Nine spin-½ electrons on Haldane's sphere at 2l = 8 with Coulomb repulsion in graphene's n = 1 level, total spin 7/2

N = 9 spin-½ electrons share the 9 orbitals of one Landau level on a sphere, a finite shell with l = 4. That is the value 2l = N − 1 of the ferromagnetic ν = 1 state. With n_m the number of pairs of angular momentum 2l − m (spin triplets for odd m, singlets otherwise), and Haldane's pseudopotentials V_m as coefficients,
H = 0.8534 n₀ + 0.6303 n₁ + 0.5028 n₂ + 0.4033 n₃ + 0.3587 n₄ + 0.3326 n₅ + 0.3165 n₆ + 0.307 n₇ + 0.3026 n₈.
These are the rounded values for 1/r (in units of e²/εℓ) in graphene's n = 1 level (equal parts of n = 0 and n = 1), with r the chord in magnetic lengths ℓ and radius √(7/2). There is no neutralizing background. Bound the lowest energy E with total spin S = 7/2.

After allowing for any numerical error, bounds are rounded outwards (lower ones down, upper ones up), and the certificate's constant down. Gaps come from the printed numbers, and the shares of the excess are rounded to sum to 100%.

The 9 numbers n_m ≥ 0 sum to 36, of which S(S + 1)/2 + 3N(N − 2)/8 = 63/2 are triplets. Spread evenly over the pair states they give 17.613, the mean energy of all 80 states with S = S_z = 7/2. The best S = 7/2 vector in 9 occupation states (20 ms) gives E ≤ 17.198. Gaps to the upper bound are given as shares of the 0.415 gained below that mean.

Minimizing ⟨H⟩ over mean n_m, under conditions that every state obeys, bounds E from below. The rank-k density multipole has the square G_k = 9 + 2 Σ R_k(m) n_m ≥ 0, where the 6j symbol in R_k(m) = 9(−1)^m{4 4 8−m; 4 4 k} makes it a polynomial in x = (8 − m)(9 − m)/40 − 1: R₁ = x, R₂ = (120 x² + 3 x − 40)/77. The spin density gives G′_k = 27 + 2 (Σ_triplet − 3 Σ_singlet) R_k n_m ≥ 0.
With G₁ alone, the minimum 16.066 has n₁ = 63/13, n₂ = 4.5 and n₃ = 693/26, where R₁ ≈ 0.400, 0.050, −0.250 and G₁ = 0.
With G₁ and G₂ alone, the minimum 17.062 has n₁ ≈ 13.91, n₃ = 207/13, n₇ = 5/3 and n₈ = 4.5, where R₂ ≈ −0.255, −0.432, 0.850, 1.000 and G₁ = G₂ = 0.
With G₁, …, G₃ alone, the minimum 17.092 has n₀ = 1.4, n₁ = 287/26, n₃ ≈ 17.86, n₇ = 2.6 and n₈ = 3.1, where R₃ ≈ 0.255, −0.509, 0.318, −0.700, −1.000 and G₁ = G₂ = G₃ = 0.
With G₁, …, G₅ alone, the minimum 17.125 has n₀ ≈ 0.388, n₁ ≈ 13.85, n₃ ≈ 13.37, n₅ ≈ 2.20, n₆ ≈ 4.11 and n₇ = 27/13, where R₅ ≈ 0.028, −0.182, −0.295, 0.318, 0.432, −0.250 and G₁ = G₂ = G₃ = G₅ = 0.
Each row gives the bound, and the multipole that its minimum violates most (relative to its constant term), both from unrounded n_m.
conditions | E ≥ | gap | worst multipole | time
G_k, k ≤ 1 | 16.066 | 273% | G₂ = −21 | <1 ms
G_k, k ≤ 2 | 17.062 | 33% | G₅ = −15 | <1 ms
G_k, k ≤ 3 | 17.092 | 26% | G₅ = −13 | <1 ms
G_k, k ≤ 4 | 17.092 | 26% | G₅ = −13 | <1 ms
G_k, k ≤ 5 | 17.125 | 18% | G₆ = −7.5 | 1 ms
G_k, k ≤ 6 | 17.139 | 14% | G₇ = −1.9 | 2 ms
G_k, k ≤ 8 | 17.141 | 14% | G′₂ = −0.33 | 2 ms
all G_k, G′_k | 17.141 | 14% | all ≥ 0 | 3 ms
Onsager's choice, subtracting the potential's own multipole expansion, gives 17.139 (gap 14%).

A rounded certificate for the full linear program subtracts
0.1638 G₁ + 0.0535 G₂ + 0.004 G₃ + 0.001 G₄ + 0.0047 G₅ + 0.0026 G₆ + 0.0004 G′₂ − 0.002 (triplets − 63/2)
from H, leaving the constant −2.14020 and pair energies ≥ 0.53554. So E ≥ 36·0.53554 − 2.14020 ≥ 17.139. The best trial state's excess of 0.059 over that sits, by unrounded values, in G₁ (28%), G₂ (28%), G′₂ (12%), G₅ (12%), G₆ (10%) and G₃ (4%), with the other 6% in smaller terms. The unrounded certificate, which isn't printed, proves the stronger 17.141.

For cubic O, O†O + OO† has no three-body part, so it constrains the n_m too. Its positivity for O = a†a†a† (T1: 18 blocks up to 3×3, 30 ms) gives 17.162 (gap 8.7%). Adding O = a†a†a (T2: 24 blocks up to 9×9, 70 ms) gives 17.175 (gap 5.5%). In all, 17.175 ≤ E ≤ 17.198, with the lower bound from the run with T2, whose own certificate isn't printed.

The mean n_m at each optimum, and the structure factor from all the unrounded n_m (uncertified):
m | x | spread evenly | linear program | + T1, T2 | best trial
0 | 0.80 | 1.70 | 0.0008 | 0.42 | 0.38
1 | 0.40 | 13.13 | 14.99 | 13.90 | 14.00
2 | 0.05 | 1.30 | 0.08 | 1.16 | 1.37
3 | −0.25 | 9.63 | 10.67 | 9.77 | 9.47
4 | −0.50 | 0.90 | 0.91 | 1.66 | 1.50
5 | −0.70 | 6.13 | 5.20 | 5.49 | 5.68
6 | −0.85 | 0.50 | 2.53 | 1.05 | 1.03
7 | −0.95 | 2.63 | 0.64 | 2.34 | 2.35
8 | −1.00 | 0.10 | 0.98 | 0.22 | 0.22
G_k/9 for k = 1, …, 8, linear program: 0, 0, 0, 0, 0, 0, 0.01, 1.05.
+ T1, T2: 0.00, 0.03, 0.12, 0.13, 0.11, 0.20, 0.33, 0.42.
Best trial: 0.01, 0.03, 0.07, 0.11, 0.17, 0.23, 0.31, 0.40.

The same conditions, spin by spin:
S | E ≥ | E ≤
1/2 | 17.234 | 17.325
3/2 | 17.222 | 17.294
5/2 | 17.202 | 17.240
7/2 | 17.175 | 17.198
9/2 | 17.139 | 17.141
So the ground state has S = 9/2.